14 particles with the Coulomb repulsion 1/r in a periodic 2D cell

14 identical classical particles lie in a periodic cell of area 14, which is a rhombus with cos γ = 1/4. They and their images interact by v(r) = 1/r, in a uniform neutralizing background. Enclose e₀, the least value of the energy per particle e.

Bounds, including those on the frustration, are rounded outwards (lower ones down, upper ones up) after allowing for numerical error, which can move even a round value. Gaps come from the printed bounds.

The edges are 3.803, 3.803, and the wave exp(2πik·x) with indices (n₁ n₂) has k² = q/27.111, where q = 2n₁² + 2n₂² − n₁n₂. Take Ewald's split v = s + w with s = erfc(√π r)/r, and let a hat denote the Fourier transform. Then e = b + ½ Σ s(r) + ½ Σ m ŵ(k). The first sum is over a particle's partners and images, averaged over particles, and the second over k ≠ 0, with m = |Σ exp(2πik·x)|²/196. The constant is b = [−ŝ(0) − w(0)]/2 = −2. Both sums are nonnegative, so e₀ ≥ −2.0001.

A Bravais lattice fits if its reciprocal basis has integer indices with determinant ±14. The best found are:
basis | q | first three r (partners) | ½ Σ s | ½ Σ m ŵ | e, at most
(1 4) (4 2) | 30, 32 | 1.052 (2), 1.086 (4), 1.842 (4) | 0.01985992 | 0.01985992 | −1.9602801
(3 −1) (2 4) | 23, 32 | 0.921 (2), 1.086 (2), 1.398 (2) | 0.02922 | 0.02922 | −1.9415
(2 −2) (3 4) | 20, 38 | 0.859 (2), 1.184 (2), 1.331 (2) | 0.0397 | 0.0397 | −1.9206
(1 3) (5 1) | 17, 47 | 0.792 (2), 1.317 (2), 1.331 (2) | 0.0610 | 0.0610 | −1.8780
None of 304 numerical descents beats the first.

Following Delsarte and Yudin, move a function g(x) = Σ g_k cos(2πk·x)/14 from the first sum to the second. Both stay nonnegative if g lies below s summed over images and g_k ≥ −ŵ(k), and the bound rises by [g₀ − g(0)]/2. Linear programs find g, and Taylor bounds on boxes prove the inequality. Gaps are relative to the 0.0397 between b and the upper bound. Unused waves have g_k = 0, so their ½ Σ m ŵ is dropped, which is listed for the best trial on the same scale. The relaxed (dual) optimum can give an unused wave an impossible m ≤ −0.002, and the first with k² < 5.5 is named.
q up to | waves | lower bound | gap | dropped | violated | seconds
8 | 16 | −1.9930 | 82% | 50% | m(2 −1) = −0.34 | 0.2
18 | 30 | −1.9825 | 56% | 50% | m(2 −2) = −0.50 | 0.2
30 | 46 | −1.9764 | 41% | 30% | m(3 −3) = −0.32 | 0.3
57 | 94 | −1.960418 | 0.35% | under 0.1% | m(4 −3) = −0.0061 | 0.5 (second of two passes)
83 | 138 | −1.9602915 | 0.029% | under 0.1% | m(7 2) = −0.011 | 1.4
128 | 218 | −1.9602817 | 0.0040% | under 0.1% | m(8 −1) = −0.0040 | 3.5
So −1.9602817 ≤ e₀ ≤ −1.9602801. The smallest gaps also reflect the solver's tolerance, which tightens from row to row.

Some waves of the best certificate, with m averaged over those related by symmetry (uncertified; 0 means zero within the solvers' tolerance):
indices | number | q | k | ŵ | ŵ + g_k | m, relaxed | m, trial
(1 0) | 4 | 2 | 0.272 | 1.83 | 1.86 | 0 | 0
(1 1) | 2 | 3 | 0.333 | 1.22 | 1.24 | 0 | 0
(1 −1) | 2 | 5 | 0.429 | 0.656 | 0.665 | 0 | 0
(2 0) | 4 | 8 | 0.543 | 0.319 | 0.310 | 0 | 0
(2 −1) | 4 | 12 | 0.665 | 0.143 | 0.127 | 0 | 0
(2 2) | 2 | 12 | 0.665 | 0.143 | 0.127 | 0 | 0
(3 1) | 4 | 17 | 0.792 | 0.0595 | 0.0387 | 0 | 0
(3 0) | 4 | 18 | 0.815 | 0.0504 | 0.0301 | 0 | 0
(2 −2) | 2 | 20 | 0.859 | 0.0365 | 0.0189 | 0 | 0
(3 2) | 4 | 20 | 0.859 | 0.0365 | 0.0177 | 0 | 0
(3 −1) | 4 | 23 | 0.921 | 0.0228 | 0.00774 | 0 | 0
(3 3) | 2 | 27 | 0.998 | 0.0124 | 0 | 0.0074 | 0
(4 1) | 4 | 30 | 1.052 | 0.00796 | 0 | 0.49 | 0.50
(3 −2) | 4 | 32 | 1.086 | 0.00595 | 0 | 0.50 | 0.50
(4 0) | 4 | 32 | 1.086 | 0.00595 | 0 | 0.0095 | 0
(4 2) | 4 | 32 | 1.086 | 0.00595 | 0 | 0.50 | 0.50
(4 −1) | 4 | 38 | 1.184 | 0.00253 | 0.00099 | 0 | 0
(4 3) | 4 | 38 | 1.184 | 0.00253 | 0 | 0.0026 | 0
(3 −3) | 2 | 45 | 1.288 | 0.000963 | 0.0023 | 0 | 0
(5 1) | 4 | 47 | 1.317 | 0.000733 | 0.00071 | 0 | 0

The infinite triangular crystal has e = −1.9605158. This cell provably frustrates it, by between 0.000234 and 0.000236 per particle.